The one-dimensional soft-Coulomb model of He–H–H

Four electrons on a continuous line repel by w(r) = 1/√(r² + 0.5625), in atomic units. Fixed nuclei of charges 2, 1 and 1 at x = −3, 0 and 3 attract each with v(x) = −2/√((x + 3)² + 0.5625) − 1/√(x² + 0.5625) − 1/√((x − 3)² + 0.5625). E is the lowest singlet, and E′ the lowest triplet. Nuclear repulsion is not included.

Bounds, including those on v and orbital energies, are rounded outwards (lower ones down, upper ones up). Gaps come from the printed numbers.

Cutting the line at ±13 with Neumann conditions can only lower E, and v ≥ −0.339 outside. With one, two, three or four electrons out there, their repulsion dropped and the rest bounded as below, the energy is at least −5.217 − 0.339 = −5.556, −4.045 − 2 × 0.339 = −4.723, −2.427 − 3 × 0.339 = −3.444 or −4 × 0.339 = −1.356. So a lower bound for |x| < 13 holds on the whole line, up to −5.556.

At the nuclei, v(−3) = −8/3 − 1/√9.5625 − 1/√36.5625 = −3.155, v(0) = −2/√9.5625 − 4/3 − 1/√9.5625 = −2.303 and v(3) = −2/√36.5625 − 1/√9.5625 − 4/3 = −1.987. Inside the cuts, orbitals 1 to 6 have energies of at least −2.427, −1.878, −1.546, −1.285, −0.925, −0.696. Dropping w gives E ≥ −2 × 2.427 − 2 × 1.878 = −8.610.

A preliminary trial state gives E ≤ −5.86. Bazley's inequality w ≥ P[P(w + c)⁻¹P]⁻¹P − c holds for any projection P and shift c > 0. If P keeps the orbital products with energy under the cutoff −5.86 + 6c, all others stay at or above −5.86, and a finite matrix gives the bound. Projected singly, the pairs in the orbitals (1,1,2,2), even or odd under exchange, would trade means for harmonic means:
pair | number | ⟨w⟩ | 1/⟨1/(w + 0.02)⟩ − 0.02
(1,1) even | 1 | 0.940 | 0.818
(1,2) odd | 3 | 0.444 − 0.059 ≈ 0.385 | 0.330
(1,2) even | 1 | 0.444 + 0.059 ≈ 0.503 | 0.372
(2,2) even | 1 | 0.754 | 0.551
First order is about −8.610 + 0.940 + 3 × 0.385 + 0.503 + 0.754 ≈ −5.258. The cutoff −5.74 keeps 136 singlets and gives −5.915. The best trial state's main configurations in the first eight orbitals have these uncertified weights.
orbitals | energy | in that matrix's lowest state | in the best trial state
(1,1,2,3) | −2 × 2.427 − 1.878 − 1.546 = −8.278 | 0.5712 | 0.5673
(1,1,2,2) | −2 × 2.427 − 2 × 1.878 = −8.610 | 0.2512 | 0.2486
(1,1,2,4) | −2 × 2.427 − 1.878 − 1.285 = −8.017 | 0.0840 | 0.0818
(1,1,2,5) | −2 × 2.427 − 1.878 − 0.925 = −7.657 | 0.0199 | 0.0186
(1,2,3,4) | −2.427 − 1.878 − 1.546 − 1.285 = −7.136 | 0.0124 | 0.0133
(1,1,2,6) | −2 × 2.427 − 1.878 − 0.696 = −7.428 | 0.0099 | 0.0096
(1,1,3,6) | −2 × 2.427 − 1.546 − 0.696 = −7.096 | 0.0056 | 0.0061
all others | – | 0.0458 | 0.0547

Rayleigh–Ritz with walls at ±13 gives upper bounds, and gaps are relative to w's effect, 2.73.
c | cutoff | Neumann states | lower | upper | gap | time
0.02 | −5.74 | 136 | −5.915 | −5.873 | 1.5% | 90 ms
0.15 | −4.96 | 350 | −5.898 | −5.877 | 0.77% | 0.16 s
0.3 | −4.06 | 868 | −5.890 | −5.879 | 0.40% | 0.47 s
So −5.890 ≤ E ≤ −5.879. Removing electrons in turn (the least spin is lowest, by Lieb–Mattis) leaves [He–H–H]⁺ in [−5.2142, −5.2103], costing 0.6648 to 0.6797, then [He–H–H]²⁺ in [−4.04417, −4.04413], costing 1.16613 to 1.17007, then [He–H–H]³⁺ in [−2.42693, −2.42692], costing 1.61720 to 1.61725.

The same method encloses the other state.
state | bound without w (inside the cuts) | main orbitals and weight | lower | upper | minus E
lowest triplet | −8.278 | (1,1,2,3), 71% | −5.828 | −5.816 | [0.051, 0.074]

Moving the three nuclei gives:
spacings | nuclear repulsion | that plus E | E′ − E (≥ 0 by Lieb–Mattis)
2, 2 | 3w(2) + 2w(4) = 1.8959 | [−4.643, −4.630] | [0.204, 0.236]
2.5, 2.5 | 3w(2.5) + 2w(5) = 1.5450 | [−4.621, −4.604] | [0.112, 0.147]
3, 3 | 3w(3) + 2w(6) = 1.3009 | [−4.590, −4.578] | [0.051, 0.074]
3.5, 3.5 | 3w(3.5) + 2w(7) = 1.1222 | [−4.581, −4.563] | [0.009, 0.044]
4.5, 4.5 | 3w(4.5) + 2w(9) = 0.8791 | [−4.578, −4.559] | [0, 0.024]